Lattice gas on the bcc lattice, with a hard core, V₇ and V₈

The infinite bcc lattice consists of the integer points (x, y, z) with all three coordinates even or all odd, with metric R² = x² + y² + z². Each site has an occupation n = 0 or 1, and H = Σ V nᵢnⱼ, counting each pair once, with couplings labelled by symmetry class. No two particles may form a pair of class 1, 2, 3, 4 or 5.

class | R² | example | pairs per site
1 | 3 | (0,0,0) to (1,1,1) | 4
2 | 4 | (0,0,0) to (2,0,0) | 3
3 | 8 | (0,0,0) to (2,2,0) | 6
4 | 11 | (0,0,0) to (3,1,1) | 12
5 | 12 | (0,0,0) to (2,2,2) | 4
7 | 19 | (0,0,0) to (3,3,1) | 12
8 | 20 | (0,0,0) to (4,2,0) | 12

Bound the least energy per site E₀ at each density θ from 0 to close packing, for (V₇, V₈) = (12, 7) and (−1, 1).

With spatial averages θ = ⟨n⟩ and P = ⟨nᵢnⱼ⟩, the energy per site is E = 12V₇P₇ + 12V₈P₈. An inequality that holds in every state of a small cluster can be averaged over all the cluster's symmetry images. That makes it a linear constraint on these moments in any configuration, periodic or not. Below, a, b, c, … are the values on a cluster's sites, in order, and brackets give the classes of their pairs. Coexisting domains of two structures attain the chord between their points (θ, E). Kanamori's method proves a chord to be E₀ by writing E minus the chord as a sum of nonnegative terms.

For (12, 7), E = 144P₇ + 84P₈. A search of periodic cells suggests these structures, with moments (θ, P₇, P₈):
I: the empty lattice; (0, 0, 0); E = 0
II: particles only at (0,0,0), with periods (4,0,0), (0,4,0), (0,0,4) (16-site cell, space group Pm-3m); (1/16, 0, 0); E = 0
III: particles only where 6x + 5y + 3z ≡ 0 mod 15 (15-site cell, space group I4/m); (1/15, 1/45, 1/90); E = 62/15

Chord I–II is exact, as E = 144P₇ + 84P₈ ≥ 0.
On the 24-site cluster a (0,0,−2), b (2,0,−2), c (−1,−1,−1), d (1,−1,−1), e (3,−1,−1), f (−1,1,−1), g (1,1,−1), k (3,1,−1), l (0,−2,0), m (2,−2,0), o (0,0,0), p (2,0,0), r (0,2,0), s (2,2,0), t (−1,−1,1), u (1,−1,1), v (3,−1,1), w (−1,1,1), β (1,1,1), γ (3,1,1), ζ (0,0,2), η (2,0,2), κ (0,2,2), ξ (2,2,2), add these lines, whose means follow the arrows:
  −(a + b + d + g + l + m + o + p + r + s + u + β + ζ + η + κ + ξ) → −16θ
  cκ + dκ + dξ + eξ → 4P₇
  aη + aκ + bζ + bξ + ls + lκ + mr + mξ − (ck + cv + ef + et + fγ + kw + tγ + vw) → 0, in class 8
  aζ + bη + lr + ms − (ce + fk + tv + wγ) → 0, in a further class 6, with R² = 16
  aξ + bκ + lξ + mκ − (cγ + ew + fv + kt) → 0, in a further class 9, with R² = 24
Over 93 allowed states the least sum is −1, so L₁ = 1 − 16θ + 4P₇ ≥ 0.
On the 25-site cluster a (0,0,−2), b (2,0,−2), c (−1,−1,−1), d (1,−1,−1), e (3,−1,−1), f (−1,1,−1), g (1,1,−1), k (3,1,−1), l (0,−2,0), m (2,−2,0), o (−2,0,0), p (0,0,0), r (2,0,0), s (0,2,0), t (2,2,0), u (−1,−1,1), v (1,−1,1), w (3,−1,1), β (−1,1,1), γ (1,1,1), ζ (3,1,1), η (0,0,2), κ (2,0,2), ξ (0,2,2), π (2,2,2), add:
  −(a + d + g + l + o + p + r + s + t + v + β + γ + η + κ + ξ + π) → −16θ
  cξ + dξ + dπ + eπ − (bu + fm) → 2P₇
  aκ + aξ + bπ + lt + lξ + mπ + ot + oκ − (ck + cw + ef + eu + fζ + uζ) → 2P₈
  aη + ls + or − (ce + fk + uw) → 0, in class 6
  aπ + lπ + oπ − (cζ + fw + ku) → 0, in class 9
Over 109 allowed states the least sum is −1, so L₂ = 1 − 16θ + 2P₇ + 2P₈ ≥ 0.
On the sites of L₂, add:
  e − 2(a + d + g + l + o + p + r + s + t + v + β + γ + η + κ + ξ + π) → −31θ
  2(cξ + dξ + dπ + fπ + uπ) − (es + eη) − 2(bu + fm) → 4P₇
  2(aκ + aξ + lt + lξ + ot + oκ) − 2(ck + cw + fζ + uζ) − 3(ef + eu) → −2P₈
  2(aη + ls + or) − 2(ce + fk + uw) → 0, in class 6
  2(aπ + lπ + oπ) − (cζ + eβ) − 2(fw + ku) → 0, in class 9
  cπ − eξ → 0, in a further class 10′, with R² = 27
Over 109 allowed states the least sum is −2, so L₃ = 2 − 31θ + 4P₇ − 2P₈ ≥ 0.
Chord II–III is not proved: E − (992θ − 1431/23) = (225/23)L₁ + (1046/23)L₂ + (80/23)L₃ ≥ 0 falls 5/23 short, at moments (3/46, 1/92, 1/92) for which no structure was found.
On the tetrahedron a (2,0,0), b (0,2,0), c (0,0,2), d (3,3,3) [ab, ac, bc excluded; ad, bd, cd in class 7], the integer N = a+b+c−d has ⟨N⟩ = 2θ and ⟨N²⟩ = 4θ − 6P₇, so N(N−1) ≥ 0 gives L₄ = θ − 3P₇ ≥ 0.
Also 1/15 − θ = (1/45)L₂ + (1/45)L₃ + (2/45)L₄, so III is close-packed.

A linear program at fixed θ also bounds E₀, starting from the range that the one-site moment leaves each term alone (Fréchet's inequalities). The table gives its bound at the θ of II and III as larger clusters are admitted, and the worst gap there, relative to |E| = 62/15 of III.

θ | 1/16 | 1/15 | gap
each term alone (Fréchet) | 0 | 0 | 100%
plus L on ≤ 4 sites | 0 | 0 | 100%
plus L on ≤ 24 sites | 0 | 12/5 | 42%
plus L on ≤ 25 sites | 0 | 62/15 | 0

For (−1, 1), E = −12P₇ + 12P₈. The candidates are:
I: θ = 0, E = 0
IV: particles only at (0,0,0), with periods (3,3,1), (1,−3,3), (−3,1,3) (20-site cell, space group R-3m); (1/20, 1/80, 0); E = −3/20
III: θ = 1/15, E = −2/15

On a (2,0,0), b (4,0,0), c (0,2,0), d (0,0,2), e (3,3,3) [ab, ac, ad, cd excluded; ae, be, ce, de in 7; bc, bd in 8], L₅ = ⟨bd(1−e) + bc(1−e) + e(1−a)(1−b)(1−c)(1−d)⟩ = θ − 4P₇ + 2P₈ ≥ 0.
Chord I–IV is exact, as E + 3θ = 3L₅ + 6P₈ ≥ 0.
On a (0,0,−2), b (2,0,−2), c (−1,−1,−1), d (1,−1,−1), e (3,−1,−1), f (−1,1,−1), g (1,1,−1), k (3,1,−1), l (0,−2,0), m (2,−2,0), o (−2,0,0), p (0,0,0), r (2,0,0), s (0,2,0), t (2,2,0), u (−1,−1,1), v (1,−1,1), w (3,−1,1), β (−1,1,1), γ (1,1,1), ζ (3,1,1), η (0,−2,2), κ (0,0,2), ξ (2,0,2), π (0,2,2), add:
  5(η + π) − (a + b + c + d + f + g + l + m + o + p + r + s + t + u + v + β + γ + κ + ξ) → −9θ
  bu + bβ + ct + cξ + fm + fξ + mβ + tu − 5(cπ + dπ + fη + gη) − 6(eη + kπ + wπ + ζη) → −36P₇
  6(ck + cw + ef + fζ) + aη + aξ + aπ + bo + bκ + lt + lπ + mo + ms + ot + oξ + sη → 36P₈
  aκ + bξ + ls + mt + or − 5ηπ → 0, in class 6
Over 110 allowed states the least sum is −1, so L₆ = 1 − 9θ − 36P₇ + 36P₈ ≥ 0.
Chord IV–III is not proved: E − (θ − 2/9) = L₅ + (2/9)L₆ + 2P₈ ≥ 0 falls 1/45 short, at moments (1/18, 1/72, 0) for which no structure was found.
At θ = 1/20 the linear program's bound, with Fréchet's inequalities always kept, drops from −3/20 to −11/60 without L₅. No other single L matters there.

The searches whose results were kept took 2 s, with candidate clusters and inequalities already listed.